Delsarte–Yudin and Cohn–Woo three-point bounds for 28 particles on the sphere S⁷ with the softened repulsion 1/(r² + 1.5)^(3/2)

N = 28 classical particles lie on the unit sphere in ℝ⁸, and r is the chord between two. The energy E sums 1/(r² + 1.5)^(3/2) over all 378 pairs, and E₀ is its minimum.

Bounds are rounded outwards (lower ones down, upper ones up). The percentages that pairs and triples leave or close come from the printed bounds.

With t = x·y = 1 − r²/2, a pair has f(t) = 1/(3.5 − 2t)^(3/2). The zonal polynomials of S⁷ are P₁ = t, P₂ = (8t² − 1)/7, P₃ = (10t³ − 3t)/7, P₄ = (40t⁴ − 20t² + 1)/21, … By the addition theorem, each structure factor S_k = 1 + (1/14) Σ_pairs P_k(t) is a sum of squares. For h = Σ c_k P_k,
E = 392 c₀ − 14 h(1) + Σ_pairs (f − h) + 14 Σ_(k≥1) c_k S_k,
so E₀ ≥ 392 c₀ − 14 h(1) if h ≤ f and c₁, c₂, … ≥ 0.

Where should h touch f? The uniform moments are ⟨t^j⟩ = 0, 1/8, 0, 3/80, … If S₁ to S_m vanished, a particle's 27 partners would have Σ t^j = 28⟨t^j⟩ − 1 = −1, 5/2, −1, 1/20, … up to j = m. Rule m, the Gauss or Radau quadrature for these sums, puts w partners at each root t of a polynomial. As f's derivatives are nonnegative, its Hermite interpolant there is an h ≤ f. Each has c_k ≥ 0, and proves E₀ ≥ 14 Σ w f. The last column is the rule's own 1 + Σ w P_(m+1)(t), which no real configuration can make negative. All entries are calculated from the unrounded t and w.
m | polynomial | t (w) | f(t) | lower bound | S_(m+1)
1 | 27t + 1 | −1/27 (27) | 0.1480 | 55.94 | −2.8
2 | (t + 1)(52t − 3) | −1 (2.42), 0.058 (24.58) | 0.07753, 0.1606 | 57.893 | −2.0
3 | 38t² + 14t − 3 | −0.520 (7.59), 0.152 (19.41) | 0.1034, 0.1750 | 58.5366 | 0.98
At m = 4 the rule needs w = −5.6 at t = −1. Rule 3 has S₅ = 1.9, S₆ = 0.89, S₇ = 0.53, S₈ = 1.1, S₉ = 1.2, and nothing negative up to k = 16, so by duality those degrees add nothing.

For an explicit h of degree 3, round the nodes to −0.5, −0.5, 0.15, 0.15 (doubled where h is tangent). Calculated unrounded and shown to 6 decimals, f's divided differences are
order 0: 0.104757, 0.104757, 0.174693, 0.174693
order 1: 0.069838, 0.107594, 0.163775
order 2: 0.058087, 0.086431
order 3: 0.043607
h = 0.104757 + 0.069838(t + 0.5) + 0.058087(t + 0.5)² + 0.043607(t + 0.5)²(t − 0.15)
= 0.152562 + 0.132285t + 0.095153t² + 0.043607t³
= 0.164456 + 0.145367 P₁ + 0.083258 P₂ + 0.030525 P₃.
Here f − h = (t + 0.5)²(t − 0.15)² f⁽⁴⁾(ξ)/24 ≥ 0, h(1) = 0.423606 and E₀ ≥ 58.536.

Could real particles follow rule 3? Call its shells A, B. The polynomials ℓ_a = Σ ℓ_ak P_k that are 1 on shell a and 0 on the others are 0.2259 − 1.4882 P₁, 0.7741 + 1.4882 P₁. Sums of their products would be uniform averages, so a pair in shell c, at t, would carry 28 Σ ℓ_ak ℓ_bk P_k(t)/n_k − ℓ_a(1)δ_bc − ℓ_b(1)δ_ac triangles with the other sides a and b, where n_k = 1, 8 counts harmonics. The table uses the unrounded t and ℓ.
ab on c | Gram determinant | count
AA on A | −0.093 | −0.079
AB on A | 0.518 | 6.666
BB on A | 0.659 | 12.748
AA on B | 0.518 | 2.605
AB on B | 0.659 | 4.982
BB on B | 0.938 | 13.432
The count is negative for AA on A. About one particle, each of its B partners would see others at azimuthal cosines −0.556 (×4.982), 0.132 (×13.432), so (from the unrounded values) their structure factors on S⁶ would start 0, 0, 0.26, 1.15, 1.79, 0.77.

For three distinct particles x, y, z let u = x·y, v = x·z, p = y·z − uv and q = (1 − u²)(1 − v²). The zonal polynomials of the azimuths about x become Q₀ = 1, Q₁ = p, Q₂ = (7p² − q)/6, Q₃ = (3p³ − pq)/2, Q₄ = (33p⁴ − 18p²q + q²)/16, Q₅ = (143p⁵ − 110p³q + 15pq²)/48, … Averaged over triples, M_k[i, j] = 26⟨u^i v^j Q_k⟩ + ⟨u^(i+j) (1 − u²)^k⟩ is positive semidefinite, by the same addition theorem, and the Gram determinant requires q ≥ p². A semidefinite program adds this up to total degree D, and interval arithmetic verifies its bound.
D | moments | nearest shells t (w) with w > 0.06, uncertified | lower bound | seconds
6 | 22 | −0.52 (7.5), −0.08 (0.2), 0.15 (19.2) | 58.5384 | 0.2
8 | 40 | −0.53 (7), −0.26 (0.8), 0.15 (18.7), 0.3 (0.6) | 58.5447 | 0.3
10 | 66 | −0.58 (2.1), −0.5 (5.2), 0.04 (3.7), 0.17 (15.9) | 58.5458 | 1.2
12 | 101 | −0.66 (0.5), −0.52 (6.8), −0.1 (1), 0.15 (17), 0.23 (1.7) | 58.5472 | 1.3
14 | 146 | −0.52 (7.4), 0.02 (2.2), 0.16 (17.4) | 58.5476 | 3.8
16 | 203 | −0.62 (1.4), −0.5 (6), −0.03 (1.3), 0.15 (17.6), 0.26 (0.7) | 58.5482 | 13
At D = 14 the partners aren't all resolved into sharp shells. Each t is a group's mean, and the rms spread about the means is 0.04.

The best of 1000 numerical descents has, numerically, 2 kinds of site (24 + 4), with t from −0.669 to 0.293. Its verified energy gives 58.5482 ≤ E₀ ≤ 58.5675. Random positions average 62.828, so the correlation energy (the amount that the upper bound saves) is 4.261. Pairs alone leave 0.73% of the correlation energy. Triples close 5.8% of that at D = 6, 26.2% at D = 8, 29.8% at D = 10, 34.3% at D = 12, 35.6% at D = 14 and 37.5% at D = 16, leaving 0.45%.

At D = 8 the gain over pairs (uncertified) falls to 64% without M₀, 23% without M₁ and 47% without M₂. It stays above 95% without any one of q ≥ p², M₃ and M₄. At D = 16, S₁ to S₅ are 0, 0.00052, 0.0024, 1.0, 1.8 in the relaxed optimum (where 0 means under 10⁻⁴) and 0, 0.0023, 0.00049, 1.1, 1.7 in the trial. On the trial, the certificate's slack comes from penalized triangles (58%), M₃ (25%), M₂ (15%) and smaller terms (2%).